Landau levels with both Rashba and Dresselhaus coupling

An electron in the continuum plane has H = ½π² + 0.2(σ_xπ_y − σ_yπ_x) + 0.1(σ_xπ_x − σ_yπ_y), with π = p + ½(−y, x) for a field B = 1, Pauli matrices σ and ħ = m = e = 1. With n the Landau index, the parity (−1)ⁿσ_z is conserved. Enclose E, the third Landau level of parity +1.

Bounds, including intermediate ones, are rounded outwards (lower ones down, upper ones up). Relative gaps and percentages come from the printed numbers.

The state (n, σ_z) has energy (n + ½). The Rashba term joins (n, ↑) to (n + 1, ↓), with the squared element 2·1·0.2²(n + 1) = 0.08(n + 1). The Dresselhaus term joins (n, ↓) to (n + 1, ↑), with 0.02(n + 1). The sector is a chain with energies aᵢ and bonds bᵢ from i to i + 1:
i | n, spin | aᵢ | bᵢ²
0 | 0, ↑ | 0.5 | 0.08
1 | 1, ↓ | 1.5 | 0.04
2 | 2, ↑ | 2.5 | 0.24
3 | 3, ↓ | 3.5 | 0.08
4 | 4, ↑ | 4.5 | 0.4
5 | 5, ↓ | 5.5 | 0.12
6 | 6, ↑ | 6.5 | 0.56
7 | 7, ↓ | 7.5 | 0.16

Cutting the chain gives upper bounds. For lower bounds, Cauchy–Schwarz trades each bond b of the tail for shifts −w and −b²/w of its two sites. If the tail then stays above ε, there are at most as many levels below ε as negative pivots dᵢ = aᵢ − ε − bᵢ²/dᵢ₊₁.

Keep 3 sites, with w alternating between 0.22 and 0.042 from b₂ on. Site 3 becomes 3.5 − 0.042 − 0.24/0.22 ≥ 2.36, and site 4 becomes 4.5 − 0.22 − 0.08/0.042 ≥ 2.37. Every two sites these rise by 1.3 and 1.0. At ε = 2.33:
  d₂ = 0.17 − 0.22 ≈ −0.0500
  d₁ = −0.83 + 0.04/0.0500 ≈ −0.0300
  d₀ = −1.83 + 0.08/0.0300 ≈ 0.84
With two negative pivots, E ≥ 2.33. The plain cut at ε = 2.54 has
  d₂ = −0.04
  d₁ = −1.04 + 0.04/0.0400 ≈ −0.0400
  d₀ = −2.04 + 0.08/0.0400 ≈ −0.040
With three negative pivots, E ≤ 2.54.

Keep 6 sites, with w alternating between 0.03 and 0.11 from b₅ on. Site 6 becomes 6.5 − 0.11 − 0.12/0.03 ≥ 2.3900000, and site 7 becomes 7.5 − 0.03 − 0.56/0.11 ≥ 2.3790909. Every two sites these rise by 0.67 and 0.55. At ε = 2.3368661:
  d₅ = 3.1631339 − 0.03 ≈ 3.1331339
  d₄ = 2.1631339 − 0.4/3.1331339 ≈ 2.0354661996
  d₃ = 1.1631339 − 0.08/2.0354661996 ≈ 1.1238308646
  d₂ = 0.1631339 − 0.24/1.1238308646 ≈ −0.0504213667
  d₁ = −0.8368661 + 0.04/0.0504213667 ≈ −0.04355163
  d₀ = −1.8368661 + 0.08/0.04355163 ≈ 0.000034
With two negative pivots, E ≥ 2.3368661. The plain cut at ε = 2.3368697 has
  d₅ = 3.1631303
  d₄ = 2.1631303 − 0.4/3.1631303 ≈ 2.03667329
  d₃ = 1.1631303 − 0.08/2.03667329 ≈ 1.1238505587
  d₂ = 0.1631303 − 0.24/1.1238505587 ≈ −0.0504212244
  d₁ = −0.8368697 + 0.04/0.0504212244 ≈ −0.04355299
  d₀ = −1.8368697 + 0.08/0.04355299 ≈ −0.000027
With three negative pivots, E ≤ 2.3368697.

In exact arithmetic, with gaps relative to the cyclotron energy 1:
sites | first w | lower | upper | relative gap | seconds
3 | 0.22 | 2.33 | 2.54 | 0.21 | 0.03
4 | 0.04 | 2.3367 | 2.3427 | 0.0060 | 0.03
5 | 0.13 | 2.33685 | 2.33722 | 3.7e-4 | 0.03
6 | 0.03 | 2.3368661 | 2.3368697 | 3.6e-6 | 0.03
8 | 0.027 | 2.33686618863 | 2.33686618914 | 5.1e-10 | 0.03

The eigenstate's weights on sites 0 to 5 are about 0.0012, 0.0505, 0.7943, 0.1509, 0.0029 and 1.2e-4 (uncertified). They give ⟨σ_z⟩ ≈ 0.597. Second-order perturbation theory from site 2 gives 2.5 + 0.04/1 − 0.24/1 ≈ 2.3000, which is below the best lower bound by 3.7% of 1.

The first three levels of each parity:
parity | level | lower | upper
+1 | 1 | 0.42422 | 0.42423
+1 | 2 | 1.53036 | 1.53037
+1 | 3 | 2.33686 | 2.33687
−1 | 1 | 0.47875 | 0.47876
−1 | 2 | 1.37653 | 1.37654
−1 | 3 | 2.57164 | 2.57165
The ground level has parity +1, and the first gap lies between 0.05452 and 0.05454.